Inner projections for two charged anyons with statistics parameter 1/4 in a trap

Two anyons in a plane gain the phase exp(iπα), α = 1/4, on exchange, and their wavefunction vanishes at contact. They have H = ½(p₁² + p₂² + r₁² + r₂²) + V in oscillator units, with V = 0.8/r at distance r. E is the lowest level with relative angular momentum −2 + α and an unexcited centre of mass.

Bounds are rounded outwards (lower ones down, upper ones up). Gaps come from the printed numbers.

Write the state as f(r) times the free r^(7/4) exp(−r²/4). On f, H = 15/4 + K + V, and means ⟨…⟩ have the weight r^(9/2) exp(−r²/2). Here Krᵏ = k rᵏ − k(k + 7/2) rᵏ⁻², so Kr = −(9/2)/r + r and Kr² = −11 + 2r². Its levels are 0, 2, 4, … ⟨Krᵏ⟩ = 0 and ⟨r⟩ = μ = √2 Γ(13/4)/Γ(11/4) ≈ 2.241535 give ⟨r⁻¹⟩ = (2/9)μ, ⟨r²⟩ = 11/2, ⟨r³⟩ = (13/2)μ, ⟨r⁴⟩ = 165/4 and ⟨r⁵⟩ = (221/4)μ.

Schwarz's inequality gives V ≥ |g⟩⟨g|/⟨g²/V⟩ for any g. Choosing g = (K − ε)f makes this weaker repulsion solvable: it lifts as many of K's levels above ε as the quadratic form G = ⟨fg⟩ + ⟨g²/V⟩ has negative directions. Try f = 1 + (8/45)r, with Kf = −(4/5)/r + (8/45)r and 1/V = r/0.8:
⟨f²⟩ = ⟨1 + (16/45)r + (64/2025)r²⟩ = 1 + (16/45)μ + 352/2025 = 2377/2025 + (16/45)μ
⟨f Kf⟩ = ⟨−(4/5)/r − 32/225 + (8/45)r + (64/2025)r²⟩ = −(8/45)μ − 32/225 + (8/45)μ + 352/2025 = 64/2025
⟨rf²⟩ = ⟨r + (16/45)r² + (64/2025)r³⟩ = μ + 88/45 + (416/2025)μ = 88/45 + (2441/2025)μ
⟨rf Kf⟩ = ⟨−4/5 − (32/225)r + (8/45)r² + (64/2025)r³⟩ = −4/5 − (32/225)μ + 44/45 + (416/2025)μ = 8/45 + (128/2025)μ
⟨r(Kf)²⟩ = ⟨(16/25)/r − (64/225)r + (64/2025)r³⟩ = (32/225)μ − (64/225)μ + (416/2025)μ = (128/2025)μ.
So G ≈ 0.20871 − 2.7695ε + 5.8220ε², negative from 0.094 to 0.382. Hence E − 15/4 ≥ 0.381. This f has the exact cusp, so (K + V)f = 32/225 + (8/45)r, with mean 0.39132 and variance 0.00285. Temple's bound with the free level 2 is 0.389.

At ε = 0.389, one level must be lifted:
f = 1 + 0.15r − 0.0076r²
g = −0.675/r − 0.3054 + 0.09165r − 0.0122436r²
⟨fg⟩ ≈ ⟨−0.675/r − 0.40665 + 0.05097r + 0.0038249r² − 0.0025331r³ + 0.000093051r⁴⟩ ≈ −0.64066
⟨g²/V⟩ ≈ ⟨0.56953/r + 0.51536 − 0.038073r − 0.049314r² + 0.019848r³ − 0.0028053r⁴ + 0.00018738r⁵⟩ ≈ 0.63916.
G ≈ −0.00150 < 0, so E − 15/4 ≥ 0.389. Bazley's projection on 1, 2, 4, 8 and 16 of K's eigenfunctions gives 0.356, 0.3800, 0.3873, 0.38931 and 0.38979.

Building f from the first n of 1, r, r², …, with Rayleigh–Ritz in the same, encloses E − 15/4. Gaps are relative to V's shift of this level, about 0.390.
n | lower | upper | gap | time
2 | 0.38921 | 0.39001 | 0.21% | 8 ms
3 | 0.389898 | 0.389931 | 0.0085% | 9 ms
4 | 0.3899265 | 0.3899283 | 0.00046% | 10 ms
6 | 0.3899282042 | 0.3899282121 | 2.0×10⁻⁶% | 20 ms
So 4.1399282042 ≤ E ≤ 4.1399282121.